Replacing the long-range repulsion in an acyclic C₁₀H₁₂ non-Kekulé diradical by a short-range lower bound

The molecule is C₁₀H₁₂, with the SMILES [CH2]C([CH2])=CC=CC=CC=C. Its 10 carbons, numbered in that order, have one π orbital each, and the nine bonds are 1–2–3, 4–5–…–10 and 2–4. The Hamiltonian is H = −t Σ hᵢⱼ + U Σ nᵢ↑nᵢ↓ + Σ Vᵢⱼ(nᵢ − 1)(nⱼ − 1), where hᵢⱼ = Σσ (c†ᵢσ cⱼσ + h.c.) hops along a bond. Here t = 2.4 eV and U = 11.13 eV. The geometry is idealized as flat, with bonds of 1.4 Å and 120° angles; 1–2–4–5, 2–4–5–6, 4–5–6–7, 5–6–7–8, 6–7–8–9 and 7–8–9–10 are trans. The last sum has each pair of atoms once. At r Å apart, Vᵢⱼ is the Mataga–Nishimoto form U/(1 + Ur/14.4) rounded to 0.01 eV, which at the shortest distances gives 5.35 eV at 1.40 Å, 3.87 eV at 2.425 Å and 3.52 eV at 2.80 Å.

E₀ is the lowest energy of this finite Pariser–Parr–Pople model with 10 π electrons. How much of the repulsion can a short-range model keep, while staying below it as an operator?

Bounds are rounded outwards (lower ones down, upper ones up), and the uniform repulsion W is rounded down. Errors come from the printed numbers.

Up to one-body terms the repulsion is ½Σᵢⱼ Vᵢⱼnᵢnⱼ, with Vᵢᵢ = U. Some of its rows are:
atom 1: 11.13, 5.35, 3.87, 3.87, 2.88, 2.34, 1.95, 1.68, 1.47, 1.31
atom 2: 5.35, 11.13, 5.35, 5.35, 3.87, 2.88, 2.34, 1.95, 1.68, 1.47
atom 3: 3.87, 5.35, 11.13, 3.87, 3.52, 2.62, 2.27, 1.87, 1.65, 1.43
atom 4: 3.87, 5.35, 3.87, 11.13, 5.35, 3.87, 2.88, 2.34, 1.95, 1.68
atom 5: 2.88, 3.87, 3.52, 5.35, 11.13, 5.35, 3.87, 2.88, 2.34, 1.95
atom 6: 2.34, 2.88, 2.62, 3.87, 5.35, 11.13, 5.35, 3.87, 2.88, 2.34
atom 7: 1.95, 2.34, 2.27, 2.88, 3.87, 5.35, 11.13, 5.35, 3.87, 2.88
atom 8: 1.68, 1.95, 1.87, 2.34, 2.88, 3.87, 5.35, 11.13, 5.35, 3.87

Put xᵢ = nᵢ − 1, so that Σxᵢ = 0; all eigenvalues below are on such neutral vectors. If V − W is positive semidefinite on them, dropping ½x·(V − W)x can only lower the energy. This is Onsager's argument, and it leaves the repulsion W and a one-body potential. The simpler model's ground state, tried in the full H, also gives an upper bound. A uniform on-site W can be as large as V's least eigenvalue, 4.796 eV, whose charge pattern is (0.19, −0.66, 0.28, 0.50, −0.40, 0.19, −0.08, −0.01, 0.02, −0.04). With W = 4.79 eV, the dropped term's mean in H's numerical ground state is spread over V's eigenvectors as follows.

eigenvalue v | ⟨x²⟩ along it | ½(v − 4.79)⟨x²⟩
4.796 | 0.5003 | 0.002
4.997 | 0.5024 | 0.052
5.182 | 0.4410 | 0.086
5.632 | 0.4035 | 0.170
6.550 | 0.2943 | 0.259
7.266 | 0.1908 | 0.236
8.067 | 0.1621 | 0.266
11.410 | 0.0884 | 0.293
17.788 | 0.0316 | 0.205

A small semidefinite program then chooses, for each of three ranges, a W that is positive semidefinite on neutral vectors and makes that mean nearly least, and V − W ⪰ 0 is checked exactly after rounding. The table has each entry where some W isn't 0.

atom or pair | V | W on-site | W up to one bond | W up to two bonds
1 | 11.13 | 7.10 | 6.54 | 8.76
2 | 11.13 | 3.80 | 7.31 | 7.50
3 | 11.13 | 6.50 | 7.47 | 7.74
4 | 11.13 | 5.44 | 5.98 | 7.46
5 | 11.13 | 4.33 | 4.91 | 6.70
6 | 11.13 | 5.21 | 6.75 | 7.22
7 | 11.13 | 4.74 | 6.41 | 6.71
8 | 11.13 | 5.29 | 4.75 | 7.47
9 | 11.13 | 4.29 | 7.25 | 8.00
10 | 11.13 | 6.62 | 8.92 | 8.90
1–2 | 5.35 | 0 | 1.51 | 2.47
2–3 | 5.35 | 0 | 1.67 | 1.94
2–4 | 5.35 | 0 | 1.17 | 1.85
4–5 | 5.35 | 0 | 0.28 | 1.39
5–6 | 5.35 | 0 | 0.63 | 1.54
6–7 | 5.35 | 0 | 1.34 | 1.44
7–8 | 5.35 | 0 | 0.42 | 1.39
8–9 | 5.35 | 0 | 0.40 | 2.06
9–10 | 5.35 | 0 | 2.51 | 2.75
1–3 | 3.87 | 0 | 0 | 1.23
1–4 | 3.87 | 0 | 0 | 1.13
2–5 | 3.87 | 0 | 0 | 0.18
3–4 | 3.87 | 0 | 0 | 0.53
4–6 | 3.87 | 0 | 0 | 0.63
5–7 | 3.87 | 0 | 0 | 0.38
6–8 | 3.87 | 0 | 0 | 0.46
7–9 | 3.87 | 0 | 0 | 0.38
8–10 | 3.87 | 0 | 0 | 1.16

Each interacting model's energy is certified by Barta's inequality in Lieb's cone of spin-reflection-positive states, in about 0.1 s. The best determinant found, with Sᶻ = 1, gives −14.621 eV, which is 1.637 eV above the last row's upper bound. Errors are measured from that bound, as shares of this correlation energy.

W | largest eigenvalue of V − W | dropped term's mean in H's state | Σ⟨nᵢ↑nᵢ↓⟩ in the simpler model | E₀ ≥ | E₀ ≤ | lower bound's error
none (Hartree) | 17.79 | 7.830 | degenerate | −27.223 | – | 670%
uniform on-site | 13.00 | 1.569 | 1.53 | −18.052 | −15.969 | 110%
on-site | 12.53 | 1.137 | 1.46 | −17.552 | −16.053 | 79%
up to one bond | 9.21 | 0.626 | 1.40 | −16.942 | −16.185 | 42%
up to two bonds | 5.61 | 0.244 | 1.34 | −16.514 | −16.246 | 16%
all of V | 0.00 | 0.000 | 1.31 | −16.259 | −16.258 | –

Cutting V off in the fluctuations x, while keeping the one-body potential, isn't safe. Taking U alone or U and the bonds' Vᵢⱼ as W leaves least eigenvalues of −6.33 and −7.39 eV in V − W, and gives energies of about −11.105 and −16.166 eV, both above E₀.